The three lowest [3,1]S levels of four electrons on a many-valley donor of charge 6, by Lehmann's method

In an isotropic effective-mass model, four electrons with spin and valley labels are bound to a fixed charge Z = 6. In the continuum and in effective hartree, H = Σᵢ(pᵢ²/2 − 6/rᵢ) + Σᵢ<ⱼ 1/rᵢⱼ. The sector [3,1]S has an orbital function of Young symmetry [3,1] (three electrons can share an orbital, but not four), L = 0 and even parity, with multiplets at E₁ ≤ E₂ ≤ …. Enclose E₁, E₂ and E₃.

Bounds and ranges are rounded outwards (lower ends down, upper ends up), with c and η rounded up. Gaps and the last table's ranges come from the printed numbers.

For a large nuclear charge Z, first-order perturbation theory gives:
order as Z → ∞ | configuration | energy | at Z = 6
1 | 1s³2s | −(13/8)Z² + 2.4827Z | −43.60
2 | 1s³3s | −(14/9)Z² + 2.1677Z | −42.99
3 | 1s³4s | −(49/32)Z² + 2.0456Z | −42.85
4 | 1s³5s | −(38/25)Z² + 1.9864Z | −42.80

Lehmann's method needs a proved count of the [3,1]S levels below some ρ. Bazley's inequality 1/r₁₂ ≥ P(P r₁₂ P)⁻¹P gives solvable Hamiltonians below H, where P projects on pairs from a set of hydrogenic and compact Slater-type orbitals. All omitted orbitals of each l are lowered to the first of them (marked ≥) and feel no repulsion, so the lowest state that uses one is infinitely degenerate, and caps every bound.
orbitals | states | cap (core + omitted orbitals) | E₁ ≥ | E₂ ≥ | E₃ ≥ | E₄ ≥
no repulsion | – | – | −58.5 | −56 | −55.125 | −54.72
1s–5s | 105 | [3]S + ≥6s at −45.987 | −47.098 | −46.115 | −45.987 | −45.987
1s–9s + 14 compact | 14141 | [3]S + ≥10s at −43.886 | −45.219 | −44.310 | −44.029 | −43.907
1s–9s + 25 compact | 69161 | [3]S + ≥10s at −43.837 | −45.154 | −44.259 | −43.982 | −43.860

From above, 500 Gaussians exp(−Σ aᵢⱼ rᵢ·rⱼ), projected on [3,1]S, give E₁ ≤ −45.03157, E₂ ≤ −44.14670 and E₃ ≤ −43.8713. E₁ and E₂ are at least 0.77 apart; E₂ and E₃ are at least 0.16 apart; E₃ and E₄ are at least 0.011 apart. So exactly three levels lie below ρ = −43.860.

If (H − x)(H − ρ)/(H + c) is negative on a j-dimensional trial space, with H + c > 0, at least j levels lie between x and ρ. For normalized Ritz vectors ψᵢ with values Uᵢ, the inverse is needed only on Rᵢ = (H − Uᵢ)ψᵢ, and only from above (Goerisch). Split H into kinetic and potential energy, T + V. In this sector H ≥ −45.154, so a dilation gives 0.86T + V ≥ −45.154/0.86. Hence H + c ≥ 0.14(T + 4) for c = 53.07 ≥ 0.14 × 4 + 45.154/0.86. Heat kernels then give a matrix η ≥ ⟨Rᵢ,(T + 4)⁻¹Rⱼ⟩. As (ρ + c)/0.14 ≤ 65.8, level i loses about 65.8ηᵢᵢ/(ρ − Uᵢ) while that is well below the spacings. Otherwise a higher vector's loss can drag down the levels beneath it. The proved bounds solve the whole 3×3 problem, in ball arithmetic.
25 Gaussians (3.8 s): U = −44.984, −44.106, −43.832. The last isn't below ρ, so this count gives no lower bound.
70 Gaussians (17 s):
  U₁ = −45.026, ‖R₁‖² = 92.0, η₁₁ = 0.00412, proved E₁ ≥ −50.66
  U₂ = −44.143, ‖R₂‖² = 90.1, η₂₂ = 0.00338, proved E₂ ≥ −45.26
  U₃ = −43.86802, ‖R₃‖² = 89.6, η₃₃ = 0.00316, proved E₃ ≥ −44.852
200 Gaussians (100 s):
  U₁ = −45.031, ‖R₁‖² = 25.5, η₁₁ = 3.26×10⁻⁴, proved E₁ ≥ −45.383
  U₂ = −44.146, ‖R₂‖² = 25.2, η₂₂ = 3.00×10⁻⁴, proved E₂ ≥ −45.050
  U₃ = −43.8710, ‖R₃‖² = 25.5, η₃₃ = 3.03×10⁻⁴, proved E₃ ≥ −44.213
500 Gaussians (680 s):
  U₁ = −45.03157, ‖R₁‖² = 9.10, loss ≈ 65.8 × 2.54×10⁻⁵/1.17 = 0.0014, proved E₁ ≥ −45.03301
  U₂ = −44.14670, ‖R₂‖² = 9.76, loss ≈ 65.8 × 2.25×10⁻⁵/0.287 = 0.0052, proved E₂ ≥ −44.15203
  U₃ = −43.8713, ‖R₃‖² = 9.74, loss ≈ 65.8 × 2.30×10⁻⁵/0.0113 = 0.13, proved E₃ ≥ −44.003

Lower bounds with 500 Gaussians, and gaps relative to binding energies of about 1.48, 0.595 and 0.320:
method | E₁ | E₂ | E₃
comparison Hamiltonian | −45.154 (8.3%) | −44.259 (19%) | −43.982 (35%)
Lehmann without the weight 1/(H + c) | −906 (58000%) | −78.2 (5700%) | −52.80 (2800%)
one vector, ρ = the next comparison level | −45.03365 (0.14%) | −44.15553 (1.5%) | −44.003 (41%)
one vector, ρ = the bound just proved for the level above | −45.03343 (0.13%) | −44.1568 (1.7%) | −44.003 (41%)
all three vectors together | −45.03301 (0.097%) | −44.15203 (0.90%) | −44.003 (41%)
For E₁, moving ρ from −44.259 to −43.860 by including the higher vectors narrows the gap by a factor of 1.4.

The [3,1]S continuum starts at the lowest [3]S level of three electrons, which a separate calculation puts in [−43.5517, −43.5516]. The best enclosures follow, with each binding energy also written as 4.5/ν². The last two columns are the trial states', and uncertified.
i | Eᵢ | Eᵢ − E₁ | binding | ν | ⟨Σrᵢ⟩ | repulsion
1 | [−45.03301, −45.03157] | 0 | [1.4798, 1.4815] | [1.7428, 1.7439] | 2.40 | 12.01
2 | [−44.15203, −44.14670] | [0.8795, 0.8864] | [0.5950, 0.6005] | [2.737, 2.751] | 4.65 | 10.69
3 | [−43.982, −43.8713] | [1.04, 1.17] | [0.31, 0.44] | [3.19, 3.82] | 7.90 | 10.23